Moment hierarchy for the spin-1/2 Heisenberg model on the pendant-spin trellis lattice, J = (0.6, −1, 0.8, −1)

Spins 1/2 sit on the infinite trellis lattice with one extra site hanging from every site. Its 2D cell has four sites (A1, A2, B1, B2), and A1(1,0) is A1 shifted by (1,0) cells. Each cell's seven bonds form four symmetry classes:
class 1, J₁ = 0.6: A1–A1(1,0), A2–A2(1,0) (making chains)
class 2, J₂ = −1: A1–A2, A1–A2(1,0) (making chains)
class 3, J₃ = 0.8: A1–A2(0,1) (making dimers)
class 4, J₄ = −1: A1–B2, A2–B1 (to the pendant sites, making dimers)
H = Σ J Sᵢ·Sⱼ counts each bond once, with ħ = 1. Bound the ground-state energy per site, e.

Bounds and proved ranges are rounded outwards (lower ends down, upper ends up). Gaps and percentages come from the printed numbers.

Let c₁, c₂, c₃, c₄ be the means of ⟨S·S⟩ over each class. Then e = 0.3 c₁ − 0.5 c₂ + 0.2 c₃ − 0.5 c₄. Adding angular momenta shows −c₂ ≥ −1/4 on a bond, −c₄ ≥ −1/4 on a bond, c₁ + c₃ ≥ −1 on a two-arm star (A1, A1(1,0), A2(0,1)) and 2c₁ + c₃ ≥ −5/4 on a three-arm star (A1, A1(1,0), A1(−1,0), A2(0,1)). Multiplying by 0.5, 0.5, 0.1 and 0.1 and summing gives e ≥ −0.4750.

Any state bounds e from above. These repeat a unit along the given cell vectors, perhaps with commuting or disjoint gates on top, so that interval arithmetic can evaluate them on the infinite lattice.
optimized unit | repeated by | e ≤
twelve unentangled spins | (2,−1) (1,1) | −0.275 + 10⁻⁶
twelve spins with 21 commuting gates exp(−iθSᶻSᶻ), one a bond, in local axes | (2,−1) (1,1) | −0.2983
one 12-site cluster | (2,−1) (1,1) | −0.2993
one 16-site and four 1-site clusters joined by three 4-site gates | (4,−1) (1,1) | −0.3043

The matrix ⟨P†Q⟩ over any list of operators is positive semidefinite in every state. A ground state averaged over symmetries keeps its energy, so entries can be equated under translations and 4 point operations, and many vanish or coincide by spin symmetries and time reversal. Optimizing over the remaining entries, or moments, is a semidefinite program, whose dual certificate is verified in interval arithmetic. Lists are centred on A1 and B1, with 1 included, and reach is the sum of an operator's sites' distances from the centre, in bonds. For example, with A1, A1(1,0), A2 as sites 0 to 2, the matrix's real part, summed over components, includes
P \ Q | S₀ | S₁ | S₂ | iS₀×S₁ | iS₀×S₂
S₀ | 3/4 | c₁ | c₂ | −c₁ | −c₂
S₁ | c₁ | 3/4 | ⟨S₁·S₂⟩ | c₁ | 0
S₂ | c₂ | ⟨S₁·S₂⟩ | 3/4 | 0 | c₂
iS₀×S₁ | −c₁ | c₁ | 0 | 3/8 − (1/2)c₁ | (1/2)⟨S₁·S₂⟩
iS₀×S₂ | −c₂ | 0 | c₂ | (1/2)⟨S₁·S₂⟩ | 3/8 − (1/2)c₂

rung | operators added (how many at each centre) | moments | e ≥ | relative gap to −0.3043 | uncertified c₁, c₂, c₃, c₄ | seconds
1 | Sᵢ to reach 1 (7+2) | 11 | −0.8282 | 172% | −0.49, 0.31, −0.75, 0.75 | <0.1
2 | Sᵢ to reach 3 (47+22) | 107 | −0.8282 | 172% | −0.49, 0.31, −0.75, 0.75 | <0.1
3 | Sᵢ·Sⱼ on bonds to reach 4 (34+9) | 208 | −0.4145 | 36% | −0.48, 0.07, −0.56, 0.25 | <0.1
4 | Sᵢ×Sⱼ on bonds to reach 4 (34+9) | 398 | −0.3413 | 12% | −0.28, 0.10, −0.42, 0.24 | 0.2
5 | rank-2 SᵢSⱼ on bonds to reach 4 (34+9) | 398 | −0.3413 | 12% | −0.28, 0.10, −0.42, 0.24 | 0.2
6 | products of spins two steps apart to reach 2 (81+15) | 1087 | −0.3330 | 9.4% | −0.27, 0.10, −0.42, 0.24 | 1
7 | three-spin products to reach 2 (60+0) | 1369 | −0.3296 | 8.3% | −0.26, 0.09, −0.43, 0.24 | 2
8 | Sᵢ to reach 4 (82+47); Sᵢ·Sⱼ on bonds to reach 5 (68+28); Sᵢ×Sⱼ on bonds to reach 6 (77+34); rank-2 SᵢSⱼ on bonds to reach 5 (68+28); products of spins two steps apart to reach 3 (135+15); three-spin products to reach 3 (144+20) | 4479 | −0.3252 | 6.9% | −0.26, 0.09, −0.43, 0.24 | 45
Rank 2 is the symmetric traceless part of the tensor product, and pairs two steps apart get all three products. Three-spin products live on connected triples, as Sᵢ(Sⱼ·Sₖ) and Sᵢ·(Sⱼ×Sₖ). The levels of a two-arm star require c₁ + c₃ ≥ −1, but rungs 1, 2 and 3 have −1.24, −1.24 and −1.04. Rung 4 has −0.70.

Starting from rung 7's −0.3296, each group of operators is either dropped or extended by one shell, and the extensions' gains were used to choose rung 8:
operators | e ≥ if dropped | next reach (how many) | moments | e ≥ if extended
Sᵢ | −0.3374 | 4 (82+47) | 2151 | −0.3281
Sᵢ·Sⱼ on bonds | −0.3297 | 5 (68+28) | 1707 | −0.3295
Sᵢ×Sⱼ on bonds | −0.3350 | 5 (68+28) | 2045 | −0.3281
rank-2 SᵢSⱼ on bonds | −0.3296 | 5 (68+28) | 2383 | −0.3296
products of spins two steps apart | −0.3354 | 3 (135+15) | 1865 | −0.3290
three-spin products | −0.3330 | 3 (144+20) | 1863 | −0.3282
Dropping Sᵢ costs most, 0.0078 or 31% of that rung's gap. Adding Sᵢ·Sⱼ on bonds gained 0.4137 at first, but only 0.0001 of that is lost by dropping them now.

Rung 8 raises the −0.4750 worked out above to −0.3252, with a separate certificate that isn't printed. So −0.3252 ≤ e ≤ −0.3043, which is 0.0293 to 0.0502 below the unentangled state's −0.275. Diagonalizing 20 sites with periods (4,−1) (1,1) gives an uncertified −0.3241. Minimizing and maximizing a mean under rung 7 and e ≤ −0.3043 bounds it too.
symmetry-averaged mean | rung 8, uncertified | best trial state | proved range
c₁ | −0.258 | −0.249 | −0.408 to −0.011
c₂ | 0.087 | 0.069 | 0.002 to 0.174
c₃ | −0.429 | −0.398 | not run
c₄ | 0.237 | 0.231 | ≥ 0.163
S·S on A1–A2(1,1) (2 steps) | 0.189 | not run | ≥ −0.018
S·S on A1–B1 (2 steps) | 0.083 | not run | −0.061 to 0.182
S·S on A1–B1(1,1) (3 steps) | 0.194 | not run | ≥ −0.095
S·S on A1–B1(−1,0) (3 steps) | −0.209 | not run | not run
S·S on A1–B1(2,1) (4 steps) | −0.063 | not run | not run

At other values of J₄, rung 7 and a state with commuting gates, its repeating unit and angles chosen afresh for each row, give these bounds, beside the rung's uncertified means:
J₄ | e ≥ | e ≤ | relative gap | c₁ | c₂ | c₃ | c₄ | S·S on A1–A2(1,1)
−1.75 | −0.4198 | −0.3876 | 8.3% | −0.26 | 0.09 | −0.41 | 0.24 | 0.19
−1.5 | −0.3895 | −0.3576 | 8.9% | −0.26 | 0.09 | −0.42 | 0.24 | 0.19
−1.25 | −0.3594 | −0.3279 | 9.6% | −0.26 | 0.09 | −0.42 | 0.24 | 0.19
−0.75 | −0.3003 | −0.2691 | 12% | −0.26 | 0.09 | −0.44 | 0.23 | 0.19
−0.5 | −0.2718 | −0.2403 | 13% | −0.27 | 0.09 | −0.46 | 0.22 | 0.19
0 | −0.2247 | −0.1845 | 22% | −0.28 | 0.08 | −0.51 | 0.00 | 0.19